A Robin wall in a quadratic-plus-cubic potential

(a) A particle on x > 0, with ψ′(0) = (1/2)ψ(0), has H = −d²/dx² + V with V = x³/4 + 2x² (ħ²/2m = 1). Enclose its lowest energy E₀.
(b) As in (a), with V = x³/4 + 4x².

Bounds are rounded outwards (lower ones down, upper ones up). Gaps and percentages come from the rounded numbers as printed.

(a) The energy is ∫(ψ′² + Vψ²) + (1/2)ψ(0)². Completing the square with any W gives ∫((ψ′ + Wψ)² + Uψ²), with U = V + W′ − W², plus a boundary term. The boundary term is (W(0) + 1/2)ψ(0)², so W(0) = −1/2 gives E₀ ≥ inf U.

With W = ax − 1/2, inf U is largest near a = 1.83. For W = 9x/5 − 1/2, U = x³/4 + 2x² + 9/5 − (81x²/25 − 9x/5 + 1/4), and
  U − 31/20 = x³/4 − 31x²/25 + 9x/5 = (1/4)x(x − 62/25)² + 164x/625 ≥ 0
so E₀ ≥ 31/20 = 1.55.

With W = ax/(x + 2) − 1/2, inf U is largest near a = 4.73. For W = 14x/(3(x + 2)) − 1/2, U = x³/4 + 2x² + 28/(3(x + 2)²) − (25x − 6)²/(36(x + 2)²), and
  (x + 2)²(U − 43/24) = x⁵/4 + 3x⁴ + 9x³ − 803x²/72 + 7x/6 + 7/6 = (x − 2/3)²(x³/4 + 10x²/3 + 40x/3 + 29/24) + (425/108)(x − 2/5)² ≥ 0
so E₀ ≥ 43/24 > 1.791.

With W = ax/(x + 5) − 1/2, inf U is largest near a = 11.1. For W = 133x/(12(x + 5)) − 1/2, U = x³/4 + 2x² + 665/(12(x + 5)²) − (127x − 30)²/(144(x + 5)²), and
  (x + 5)²(U − 39/20) = x⁵/4 + 9x⁴/2 + 105x³/4 − 46049x²/720 + 401x/12 + 5/12 = (x − 1)²(x³/4 + 2971x²/720 + 137x/4 + 5/12) + 629x⁴/720 + x³/360 ≥ 0
so E₀ ≥ 39/20 = 1.95.

Upper bound. In this form of the energy a trial state needs no condition at 0. Take ψ = (1 + 3x)φ with φ = e^(−2x), so that ψ′/φ = 1 − 6x. Averaging over the normalized φ², ⟨xⁿ⁺¹⟩/⟨xⁿ⟩ = (n + 1)/4, so ⟨x⟩ = 1/4, ⟨x²⟩ = 1/8, ⟨x³⟩ = 3/32, ⟨x⁴⟩ = 3/32 and ⟨x⁵⟩ = 15/128. Then
  norm = ⟨9x² + 6x + 1⟩ = 9/8 + 3/2 + 1 = 29/8
  kinetic = ⟨36x² − 12x + 1⟩ = 9/2 − 3 + 1 = 5/2
  potential = ⟨9x⁵/4 + 39x⁴/2 + 49x³/4 + 2x²⟩ = 135/512 + 117/64 + 147/128 + 1/4 = 1787/512
Also ψ(0)²/∫φ² = 4, so E₀ ≤ (5/2 + 1787/512 + 2)/(29/8) = 4091/1856 < 2.205.

Take ψ = (1 + 3x + 8x²)φ with φ = e^(−3x), so that ψ′/φ = 7x − 24x². Averaging over the normalized φ², ⟨xⁿ⁺¹⟩/⟨xⁿ⟩ = (n + 1)/6, so ⟨x⟩ = 1/6, ⟨x²⟩ = 1/18, ⟨x³⟩ = 1/36, ⟨x⁴⟩ = 1/54, ⟨x⁵⟩ = 5/324, ⟨x⁶⟩ = 5/324 and ⟨x⁷⟩ = 35/1944. Then
  norm = ⟨64x⁴ + 48x³ + 25x² + 6x + 1⟩ = 32/27 + 4/3 + 25/18 + 1 + 1 = 319/54
  kinetic = ⟨576x⁴ − 336x³ + 49x²⟩ = 32/3 − 28/3 + 49/18 = 73/18
  potential = ⟨16x⁷ + 140x⁶ + 409x⁵/4 + 103x⁴/2 + 49x³/4 + 2x²⟩ = 70/243 + 175/81 + 2045/1296 + 103/108 + 49/144 + 1/9 = 10559/1944
Also ψ(0)²/∫φ² = 6, so E₀ ≤ (73/18 + 10559/1944 + 3)/(319/54) = 24275/11484 < 2.114.

So 1.950 ≤ E₀ ≤ 2.114, a gap of 7.9% of the zero-point energy. Numerically (uncertified) E₀ ≈ 2.0881. On the same scale the lower bounds 1.550, 1.791 and 1.950 miss it by 26%, 14% and 6.6%, and the upper bounds 2.205 and 2.114 by 5.6% and 1.2%.

(b) The boundary term is (W(0) + 1/2)ψ(0)², so W(0) = −1/2 gives E₀ ≥ inf U.

With W = ax − 1/2, inf U is largest near a = 2.35. For W = 7x/3 − 1/2, U = x³/4 + 4x² + 7/3 − (49x²/9 − 7x/3 + 1/4), and
  U − 25/12 = x³/4 − 13x²/9 + 7x/3 = (1/4)x(x − 26/9)² + 20x/81 ≥ 0
so E₀ ≥ 25/12 > 2.08.

With W = ax/(x + 2) − 1/2, inf U is largest near a = 6.06. For W = 6x/(x + 2) − 1/2, U = x³/4 + 4x² + 12/(x + 2)² − (11x − 2)²/(4(x + 2)²), and
  (x + 2)²(U − 49/20) = x⁵/4 + 5x⁴ + 17x³ − 167x²/10 + 6x/5 + 6/5 = (x − 1/2)²(x³/4 + 21x²/4 + 355x/16 + 81/20) + (1/8)(x − 19/16)² + 23/2048 ≥ 0
so E₀ ≥ 49/20 = 2.45.

With W = ax/(x + 5) − 1/2, inf U is largest near a = 14.4. For W = 143x/(10(x + 5)) − 1/2, U = x³/4 + 4x² + 143/(2(x + 5)²) − (138x − 25)²/(100(x + 5)²), and
  (x + 5)²(U − 261/100) = x⁵/4 + 13x⁴/2 + 185x³/4 − 1861x²/20 + 429x/10 = x(x − 1)²(x²/4 + 7x + 2007/80) + (2793/80)x(x − 5/7)² ≥ 0
so E₀ ≥ 261/100 = 2.61.

Upper bound. Take ψ = (1 + 4x)φ with φ = e^(−5x/2), so that ψ′/φ = 3/2 − 10x. Averaging over the normalized φ², ⟨xⁿ⁺¹⟩/⟨xⁿ⟩ = (n + 1)/5, so ⟨x⟩ = 1/5, ⟨x²⟩ = 2/25, ⟨x³⟩ = 6/125, ⟨x⁴⟩ = 24/625 and ⟨x⁵⟩ = 24/625. Then
  norm = ⟨16x² + 8x + 1⟩ = 32/25 + 8/5 + 1 = 97/25
  kinetic = ⟨100x² − 30x + 9/4⟩ = 8 − 6 + 9/4 = 17/4
  potential = ⟨4x⁵ + 66x⁴ + 129x³/4 + 4x²⟩ = 96/625 + 1584/625 + 387/250 + 8/25 = 1139/250
Also ψ(0)²/∫φ² = 5, so E₀ ≤ (17/4 + 1139/250 + 5/2)/(97/25) = 5653/1940 < 2.92.

So 2.61 ≤ E₀ ≤ 2.92, a gap of 11% of the zero-point energy. Numerically (uncertified) E₀ ≈ 2.758. On the same scale the lower bounds 2.08, 2.45 and 2.61 miss it by 25%, 11% and 5.4%, and the upper by 5.9%.